⁵⁹Ni in the f7/2–p3/2 shell model with pairing and quadrupole forces, spin 11/2

⁵⁹Ni is modelled as eight protons and eleven neutrons outside an inert ⁴⁰Ca core, in the finite basis of the orbits 0f7/2 and 1p3/2 at ε = 0 and 2.1 MeV. They interact only through isovector pairing of time-reversed states, with G = 0.4 MeV (so that a J = 0 pair in one orbit gains (j + ½)G), and the force −0.12 MeV·(r₁r₂/b²)² P₂(cos θ₁₂) between distinct nucleons, for oscillator orbitals of length b. Bound E, the lowest of the 77 levels with spin I = 11/2.

Bounds are rounded outwards (lower ones down, upper ones up). Gaps come from the printed numbers.

Diagonal elements of the interaction V, in MeV:
f7/2–f7/2, J = 0…7: −2.18, −0.47, −0.27, −0.03, 0.19, 0.30, 0.19, −0.27
f7/2–p3/2, J = 2…5: −0.33, 0.05, 0.49, −0.59 (T = 0) and −0.36, 0.18, 0.12, 0.27 (T = 1)
p3/2–p3/2, J = 0…3: −1.29, −0.10, 0.29, −0.10
Between J = 0 pairs in f7/2, p3/2, V ≈ [−2.18, −1.74; −1.74, −1.29].

Average over all determinants of protons (f7/2)⁸, neutrons (f7/2)⁸ (p3/2)³. Pair counts times means of the unrounded V, isospin 0 then 1, are 36·(−0.0643) + 84·0.0255 for f7/2–f7/2, 12·(−0.1080) + 36·0.1080 for f7/2–p3/2 and 3·0.0287 for p3/2–p3/2. With Σε = 6.3, this centroid, taken without regard to spin, is 8.81.

H is the sum over 171 pairs of V + (ε₁ + ε₂)/18, whose lowest eigenvalues, with their (J, T), are at least −3.447 (0, 1), −0.782 (1, 0), −0.720 (5, 0) and −0.700 (2, 1). So E ≥ 171·(−3.447) ≥ −589.44. By Sasaki's bound one pair state holds at most (19 − 1)/2 = 9 pairs, so filling the multiplets gives E ≥ 27·(−3.447) + 27·(−0.782) + 99·(−0.720) + 18·(−0.700) ≥ −198.07.

Minimizing ⟨H⟩ over two-body density matrices that obey necessary conditions gives a lower bound. Coupled to good angular momentum, the matrix has 30 entries, with ⟨I²⟩ = 143/4 (which fixes the spin only on average) and ⟨T²⟩ ≥ 15/4. D, Q and G require ⟨O†O⟩ ≥ 0 for O = aa, a†a† and a†a, and T1 and T2 require ⟨O†O + OO†⟩ ≥ 0 for a†a†a† and a†a†a, in blocks labelled by the rank and isospin of O. Where a row's optimum clearly violates a block not yet imposed, one is named. The last row gives up isospin averaging, to fix exactly Z = 8 valence protons.
conditions | blocks, largest size | E ≥ | gap | violated eigenvalue | time
D | 12, 3 | −321.65 | 9393% | G(1, 0): −18 | 20 ms
DQ | 24, 3 | −5.01 | 423% | G(1, 0): −0.99 | 30 ms
DG | 28, 4 | −0.82 | 305% | Q(3, 0): −0.20 | 50 ms
DQG | 40, 4 | 5.71 | 120% | T2(3/2, 1/2): −0.13 | 50 ms
+T1 | 58, 12 | 5.71 | 120% | T2(3/2, 1/2): −0.13 | 90 ms
+T2 | 79, 34 | 6.99 | 83% | – | 0.3 s
+sharp Z | 86, 68 | 8.02 | 54% | – | 2 s
From above, diagonalization (241 states, 90 ms) gives 9.93. So 8.02 ≤ E ≤ 9.93 MeV, with the lower bound from the +sharp Z row, whose own certificate isn't printed. Gaps to that upper bound are shares of 3.53 MeV, the depth of V's lowest eigenvalue.

In the trial state, the DQG certificate's squares make up its gap of 4.22 MeV (G 74%, Q 26%). Of its 16 G blocks, these matter most. Listed, from unrounded values, are the lowest eigenvalue at the DQ optimum, the MeV lost if the block is dropped, its squares' value in the trial state, and the main transitions in its leading square.
block | eigenvalue | loss | value | transitions
(3, 0) | −0.99 | 1.6 | 2.29 | 49% p3/2→p3/2, 38% p3/2→f7/2, 8% f7/2→p3/2
(1, 0) | −0.99 | 0.43 | 0.25 | 70% f7/2→f7/2, 30% p3/2→p3/2
(2, 0) | −0.27 | 0.25 | 0.17 | 75% p3/2→f7/2, 24% f7/2→p3/2
(5, 0) | −0.22 | 0.046 | 0.40 | 48% f7/2→f7/2, 40% p3/2→f7/2, 12% f7/2→p3/2

The orbits' occupations (uncertified), and the number of pairs in the fullest J = 0 isotriplet:
optimum | f7/2 | p3/2 | pairs
DQ | 13.93 | 5.07 | 7.73
DQG | 14.01 | 4.99 | 3.68
+T1 | 14.01 | 4.99 | 3.68
+T2 | 14.16 | 4.84 | 3.21
diagonalization | 14.64 | 4.36 | 2.60

With ⟨H⟩ ≤ 9.93 added, the last rung proves that the lowest state has, on average, 12.84 to 15.29 nucleons in f7/2 and 3.71 to 6.16 in p3/2. So f7/2 holds at least 0.71 fewer than the 16 of simple filling.